9 particles with the Coulomb repulsion 1/r in a periodic 2D cell

9 identical classical particles lie in a periodic cell of area 9, which is a 1 : 3 rectangle. They and their images interact by v(r) = 1/r, in a uniform neutralizing background. Enclose e₀, the least value of the energy per particle e.

Bounds, including those on the frustration, are rounded outwards (lower ones down, upper ones up). Gaps come from the printed bounds.

The edges are 1.732, 5.196, and the wave exp(2πik·x) with indices (n₁ n₂) has k² = q/27, where q = 9n₁² + n₂². Take Ewald's split v = s + w with s = erfc(√π r)/r, and let a hat denote the Fourier transform. Then e = b + ½ Σ s(r) + ½ Σ m ŵ(k). The first sum is over a particle's partners and images, averaged over particles, and the second over k ≠ 0, with m = |Σ exp(2πik·x)|²/81. The constant is b = [−ŝ(0) − w(0)]/2 = −2. Both sums are nonnegative, and a particle's own images give 8.17×10⁻⁶, so e₀ ≥ −2.0000.

A Bravais lattice fits if its reciprocal basis has integer indices with determinant ±9. The best found are:
basis | q | first three r (partners) | ½ Σ s | ½ Σ m ŵ | e, at most
(1 4) (1 −5) | 25, 34 | 0.962 (2), 1.122 (2), 1.171 (2) | 0.02373 | 0.02373 | −1.9525
(1 3) (1 −6) | 18, 45 | 0.816 (2), 1.291 (4), 1.633 (2) | 0.0518 | 0.0518 | −1.8964
(1 2) (1 −7) | 13, 58 | 0.694 (2), 1.388 (2), 1.466 (2) | 0.119 | 0.119 | −1.762
(1 1) (1 −8) | 10, 73 | 0.609 (2), 1.217 (2), 1.644 (2) | 0.211 | 0.211 | −1.578
None of 304 numerical descents beats the first.

Following Delsarte and Yudin, move a function g(x) = Σ g_k cos(2πk·x)/9 from the first sum to the second. Both stay nonnegative if g lies below s summed over images and g_k ≥ −ŵ(k), and the bound rises by [g₀ − g(0)]/2. Linear programs find g, and Taylor bounds on boxes prove the inequality. Gaps are relative to the 0.0475 between b and the upper bound. Unused waves have g_k = 0, so their ½ Σ m ŵ is dropped, which is listed for the best trial on the same scale. The relaxed (dual) optimum can give an unused wave an impossible m ≤ −0.002, and the first with k² < 5.5 is named.
q up to | waves | lower bound | gap | dropped | violated | seconds
9 | 8 | −1.9902 | 79% | 50% | m(1 1) = −0.35 | 0.2
18 | 22 | −1.9793 | 56% | 50% | m(0 5) = −0.18 | 0.3
25 | 28 | −1.9680 | 33% | 15% | m(1 6) = −0.30 | 0.2
58 | 62 | −1.9567 | 8.8% | under 0.1% | m(1 8) = −0.26 | 0.3
90 | 100 | −1.9562 | 7.8% | under 0.1% | m(1 10) = −0.068 | 0.4
136 | 140 | −1.9561 | 7.6% | under 0.1% | m(0 12) = −0.22 | 0.5
So −1.9561 ≤ e₀ ≤ −1.9525.

Some waves of the best certificate, with m averaged over those related by symmetry (uncertified; 0 means zero within the solvers' tolerance):
indices | number | q | k | ŵ | ŵ + g_k | m, relaxed | m, trial
(0 1) | 2 | 1 | 0.192 | 3.27 | 3.26 | 0 | 0
(0 2) | 2 | 4 | 0.385 | 0.869 | 0.843 | 0 | 0
(0 3) | 2 | 9 | 0.577 | 0.256 | 0.220 | 0 | 0
(1 0) | 2 | 9 | 0.577 | 0.256 | 0.216 | 0 | 0
(1 1) | 4 | 10 | 0.609 | 0.209 | 0.169 | 0 | 0
(1 2) | 4 | 13 | 0.694 | 0.118 | 0.0806 | 0 | 0
(0 4) | 2 | 16 | 0.770 | 0.0697 | 0.0390 | 0 | 0
(1 3) | 4 | 18 | 0.816 | 0.0498 | 0.0205 | 0 | 0
(0 5) | 2 | 25 | 0.962 | 0.0165 | 0.00079 | 0 | 0
(1 4) | 4 | 25 | 0.962 | 0.0165 | 0 | 0.41 | 0.50
(1 5) | 4 | 34 | 1.122 | 0.00438 | 0 | 0.61 | 0.50
(0 6) | 2 | 36 | 1.155 | 0.00329 | 0 | 0.047 | 0
(2 0) | 2 | 36 | 1.155 | 0.00329 | 0 | 0.74 | 0
(2 1) | 4 | 37 | 1.171 | 0.00286 | 0 | 0.14 | 0.50
(2 2) | 4 | 40 | 1.217 | 0.00187 | 0.00031 | 0 | 0
(1 6) | 4 | 45 | 1.291 | 0.000939 | 0.0035 | 0 | 0
(2 3) | 4 | 45 | 1.291 | 0.000939 | 0.0011 | 0 | 0
(3 3) | 4 | 90 | 1.826 | 2.59×10⁻⁶ | 9.9×10⁻⁵ | 0 | 0.50
Over all waves, and from unrounded values, the trial's ½ Σ (ŵ + g_k) m is 4% of the gap, with 3% from (3 3), and its pairs' s − g is the rest.

The infinite triangular crystal has e = −1.96052. This cell provably frustrates it, by between 0.0044 and 0.0081 per particle.